Lehmann's bounds on two ¹A′ levels of LiHeH⁴⁺ (isosceles triangle with apex angle 75°, R = 1.25 bohr)

Two electrons move in the continuum around fixed nuclei: Li and He are each a distance R from H, at an angle of 75°, where R = 1.25. In atomic units Ĥ = h₁ + h₂ + 1/r₁₂, with h = −∇²/2 − 3/r_Li − 1/r_H − 2/r_He. Energies omit the nuclear repulsion, 2/1.25 + 3/1.25 + 6/1.522 ≈ 7.942. The point group is Cs, with Li at (0.66, 0, 0), H at (−0.33, −0.77, 0) and He at (−0.82, 0.38, 0). In the sector ¹A′ (totally symmetric), the levels are E₀ ≤ E₁ ≤ …, with each multiplet counted once. Enclose the lowest few together.

Energy bounds are rounded outwards (lower ones and ρ down, upper ones up), and certified gaps are rounded up. The height above E₀ and its percentage come from the printed bounds.

The states of h below −1.44 are counted by the eigenvalues above 1 of its Birman–Schwinger kernel. Expanding that in 1518 Sturmians, with a bound on the rest, shows that eigenvalue number 14 is at most 0.953, so there are only 13: 9×a′ + 4×a″. Gaussian orbitals |i⟩ approximate those, and 7×a′ + 3×a″ more allow for correlation. Bounds on their residuals prove h ≥ Σ eᵢ|i⟩⟨i| − 1.44(1 − P), where P projects on all 23. These are the main ones used below, with their radius about the centre of charge, their mean inverse distance from each kind of centre (which shows where they sit) and their e:

orbital | √⟨r²⟩ | ⟨1/r_Li⟩ | ⟨1/r_H⟩ | ⟨1/r_He⟩ | e
1a′ | 0.820 | 2.89 | 0.86 | 0.73 | −6.688
2a′ | 1.07 | 0.93 | 0.93 | 1.96 | −4.720
3a′ | 1.27 | 0.86 | 1.37 | 0.86 | −3.391
4a′ | 1.9 | 0.84 | 0.58 | 0.54 | −2.474
5a′ | 1.6 | 0.89 | 0.63 | 0.89 | −2.419
6a′ | 1.9 | 0.66 | 0.72 | 0.67 | −2.095

Without repulsion a configuration has its bare energy, the sum of its e. A state with an electron outside P is only known to lie above −6.688 − 1.44 = −8.128, a ceiling on every bound from these orbitals. Bazley's projection restores part of the repulsion: by Cauchy–Schwarz, 1/r₁₂ is at least the operator that is (Q r₁₂ Q)⁻¹ on a set Q of configurations and 0 elsewhere, so that replacement lowers every level.

Alone in Q, a configuration is lifted by 1/⟨r₁₂⟩, which is less than its true ⟨1/r₁₂⟩, while the others stay at their bare energies. The lowest few are:

sector | configuration | bare | ⟨r₁₂⟩ | bare + 1/⟨r₁₂⟩ | ⟨1/r₁₂⟩
¹A′ | (1a′)² | −6.688 − 6.688 = −13.376 | 0.7710 | −12.08 | 1.79
¹A′ | 1a′ 2a′ | −6.688 − 4.720 = −11.408 | 1.385 | −10.69 | 0.974
¹A′ | 1a′ 3a′ | −6.688 − 3.391 = −10.079 | 1.388 | −9.36 | 0.921
¹A′ | (2a′)² | −4.720 − 4.720 = −9.440 | 1.109 | −8.54 | 1.25
¹A′ | 1a′ 4a′ | −6.688 − 2.474 = −9.162 | 1.669 | −8.56 | 0.842
¹A′ | 1a′ 5a′ | −6.688 − 2.419 = −9.107 | 1.627 | −8.49 | 0.860
¹A′ | 1a′ 6a′ | −6.688 − 2.095 = −8.783 | 2.001 | −8.28 | 0.668

That projection supplies a ρ ≤ Eₙ. Take the lowest n Ritz functions ψ of K correlated Gaussians, with upper bounds λ and residuals r = (Ĥ − λ)ψ. If their matrix of (Ĥ − x)(Ĥ − ρ) has k negative eigenvalues, then at least k levels lie between x and ρ, so Eₙ₋ₖ > x. That is Lehmann's bound. Even with half its kinetic energy, h is certified to stay above −12. So with T the electrons' kinetic energy and any s > 0, Ĥ + c ≥ (T + s)/2 for c = 24 + s/2. Dividing the product by Ĥ + c gives a weighted bound, in which (ρ + c)μ takes the place of ‖r‖² when x is near λ, for a certified μ ≥ 2⟨r|(T + s)⁻¹|r⟩. For comparison, "one by one" estimates the gap from applying that to single functions from the top down, each taking as its ρ the better of the result for the level above and Bazley's bound on it.

¹A′ has 16·17/2 (a′⊗a′) + 7·8/2 (a″⊗a″) = 164 configurations. With Q made from the lowest orbitals:

orbitals | size of Q | E₀ ≥ | E₁ ≥ | E₂ ≥
1 | 1 | −12.079 | −11.408 | −10.079
2 | 3 | −12.048 | −10.619 | −10.079
3 | 6 | −12.042 | −10.615 | −9.345
4 | 7 | −12.039 | −10.614 | −9.345
6 | 16 | −12.008 | −10.589 | −9.342
9 | 31 | −12.000 | −10.573 | −9.332
13 | 55 | −11.998 | −10.572 | −9.312
18 | 106 | −11.949 | −10.542 | −9.298
23 | 164 | −11.889 | −10.502 | −9.262

Take n = 2, ρ = −9.262, s = 5 and c = 26.5. In brackets is each Ritz value's gap to its weighted lower bound, with both rounded outwards:

K | λ₀ | λ₁ | seconds
8 | −11.690 (1.058) | −10.341 (2.338) | 0.5
16 | −11.755 (0.290) | −10.405 (0.872) | 0.9
32 | −11.772 (0.069) | −10.432 (0.225) | 1.9
64 | −11.775 (0.012) | −10.438 (0.034) | 5.2
128 | −11.7764 (0.0015) | −10.4398 (0.0049) | 16
256 | −11.77649 (0.00021) | −10.43993 (0.00063) | 51

At K = 256, the certified gaps compare with the estimates from the matrix's diagonal alone:

level | ‖r‖²/(ρ − λ) | unweighted gap | μ(ρ + c)/(ρ − λ) | weighted gap | one by one
E₀ | 0.805/2.51449 ≈ 0.32 | 0.34 | 2.92×10⁻⁵·17.238/2.51449 ≈ 0.00020 | 0.00021 | 0.00035
E₁ | 0.786/1.17793 ≈ 0.67 | 0.66 | 4.28×10⁻⁵·17.238/1.17793 ≈ 0.00063 | 0.00063 | 0.00063

level | leading configurations (uncertified) | best enclosure | height above E₀
E₀ | (1a′)² 92%, 1a′ 2a′ 6% | [−11.77670, −11.77649] | —
E₁ | 1a′ 2a′ 91%, (1a′)² 5% | [−10.44056, −10.43993] | [1.33593, 1.33677] (±0.031%)